Ten s and d bosons between the U(5), O(6) and SU(3) limits: the lowest L = 2 level

In the interacting boson model of a nucleus, ten bosons occupy one s and five d states. With n_d the number of d bosons, d̃_m = (−1)^m d_(−m) and T_k = [d† × d̃] coupled to rank k,
H = 80 n_d − Q·Q − n_d², Q = d†s + s†d̃ − 0.2 (√7/2) T₂,
in units of the quadrupole strength. Bound E, the lowest energy with angular momentum L = 2.

After allowing for any numerical error, bounds are rounded outwards (lower ones down, upper ones up), and gaps come from the printed numbers. In the pair matrices, diagonal elements are rounded down, and the others away from zero.

Q = 0.8 Q′ + 0.2 Q″ mixes generators of O(6) and SU(3), so Q·Q = 0.8 Q′·Q′ + 0.2 Q″·Q″ − 0.28 T₂·T₂. In the labels σ of O(6) and τ of O(5), Q′·Q′ = σ(σ + 4) − τ(τ + 3), while Q″·Q″ = C/2 − 3L(L + 1)/8 with the SU(3) Casimir C = λ² + μ² + λμ + 3λ + 3μ, and T₂·T₂ = [4n_d(n_d + 5) − 4τ(τ + 3) + L(L + 1)]/14. So at L = 2, H = f − 0.8 σ(σ + 4) − 0.1 C, with f = 80.4 n_d − 0.92 n_d² + 0.72 τ(τ + 3) + 0.57, and E is at least the sum of the parts' minima. This L allows τ = 1, 2, 4, 5, 7, … with n_d = τ, τ + 2, …, and f is least at n_d = 1, τ = 1. With σ ≤ 10 and C ≤ 20·23 (at λ = 20, μ = 0), E ≥ 82.93 − 112 − 46 ≥ −75.07. The first two parts both conserve τ, and together are tridiagonal in n_d, since σ(σ + 4) = 10·14 − P†P with P = d̃·d̃ − s². At τ = 1 the diagonal is (28.53, 169.17, 315.25, 466.77, 623.73) and the off-diagonal −0.8·(√1008, √1512, √1320, √624), with no eigenvalue below 23.98. Next, τ = 2 has none below 93.23, τ = 4 none below 236.29 and τ = 5 none below 309.86, nor do the remaining τ. So E ≥ 23.98 − 46 ≥ −22.02.

H is also a sum over 45 pairs, once one-body terms are shared among 9 partners. On the pair states (s², d²) of spin 0, (sd, d²) of spin 2 and d² of spin 4, the pair Hamiltonian, rounded so that its lowest eigenvalues can only fall, is [−1.1112, −4.4722; −4.4722, 15.1777], [6.1033, 0.7484; 0.7484, 15.3477] and 15.2777, with lowest eigenvalues ≥ −2.2583, 6.0431 and 15.2777. So E ≥ 45·(−2.2583) ≥ −101.63. Fixing ⟨L·L⟩ = 6 gives −63.97. That optimum is no state, since its unrounded moments give ⟨T₃·T₃⟩ ≈ −0.92.

Squares of one-body operators can't be negative, so they can be subtracted from H first, as can any multiple of L·L − 6, which vanishes in this sector. The best choice, rounded, is O₁†·O₁ + 1.64 (L·L − 6), with O₁ = −0.3 d†s + 2.3 s†d̃ + 0.1 (√7/2) T₂. The pair matrices become [−0.9925, −1.3864; −1.3864, 31.6753], [−0.7911, 0.3742; 0.3742, 22.0478] and −0.9997, with lowest eigenvalues ≥ −1.0513, −0.7973 and −0.9997. So E ≥ 45·(−1.0513) ≥ −47.31. Unrounded, the bound is −47.00. Reoptimized, it falls to −58.62 without the squares of rank 2, while any other one kind can be left out to these digits.

The lowest L = 2 states of the three symmetry limits, and diagonalization (189 states), give upper bounds. The relaxations' moments are uncertified.
source | bound on E | ⟨n_d⟩ | ⟨n_d²⟩ | ⟨Q·Q⟩
U(5) vibrator | ≤ 14.94 | 1.00 | 1.00 | 64.07
O(6) γ-soft rotor | ≤ 184.06 | 4.27 | 20.96 | 136.80
SU(3) rotor | ≤ 334.88 | 6.37 | 42.96 | 131.64
diagonalization | ≤ 7.48 | 1.11 | 1.44 | 79.70
with squares (30 ms) | ≥ −47.00 | 0.23 | 1.65 | 63.99
pairs and L·L (20 ms) | ≥ −63.97 | 0.45 | 4.55 | 95.82
So −22.02 ≤ E ≤ 7.48, with the lower bound from the tridiagonal matrices. Relative to the quadrupole energy 79.70, the gaps are 104% for the separate Casimirs, 37% for the tridiagonal bound, 90% for pairs with ⟨L·L⟩ fixed and 68% with squares. Those last two fix only the mean of L·L, and mixing 1/70 of the true L = 20 level into the L = 0 one meets that at the energy (1/70)·687.50 + (69/70)·(−56.78) ≈ −46.15, which no positivity condition could exclude.

Two lower bounds and the upper bound, for even L up to 8:
L | tridiagonal | with squares | E ≤
0 | −90.16 | −56.83 | −56.78
2 | −22.02 | −47.00 | 7.48
4 | 48.56 | −24.02 | 74.43
6 | 121.47 | 12.17 | 143.87
8 | 196.56 | 62.82 | 215.66
E(2) − E(0) lies between 34.76 and 64.31, and the ratio [E(4) − E(0)]/[E(2) − E(0)] between 1.63 and 3.78.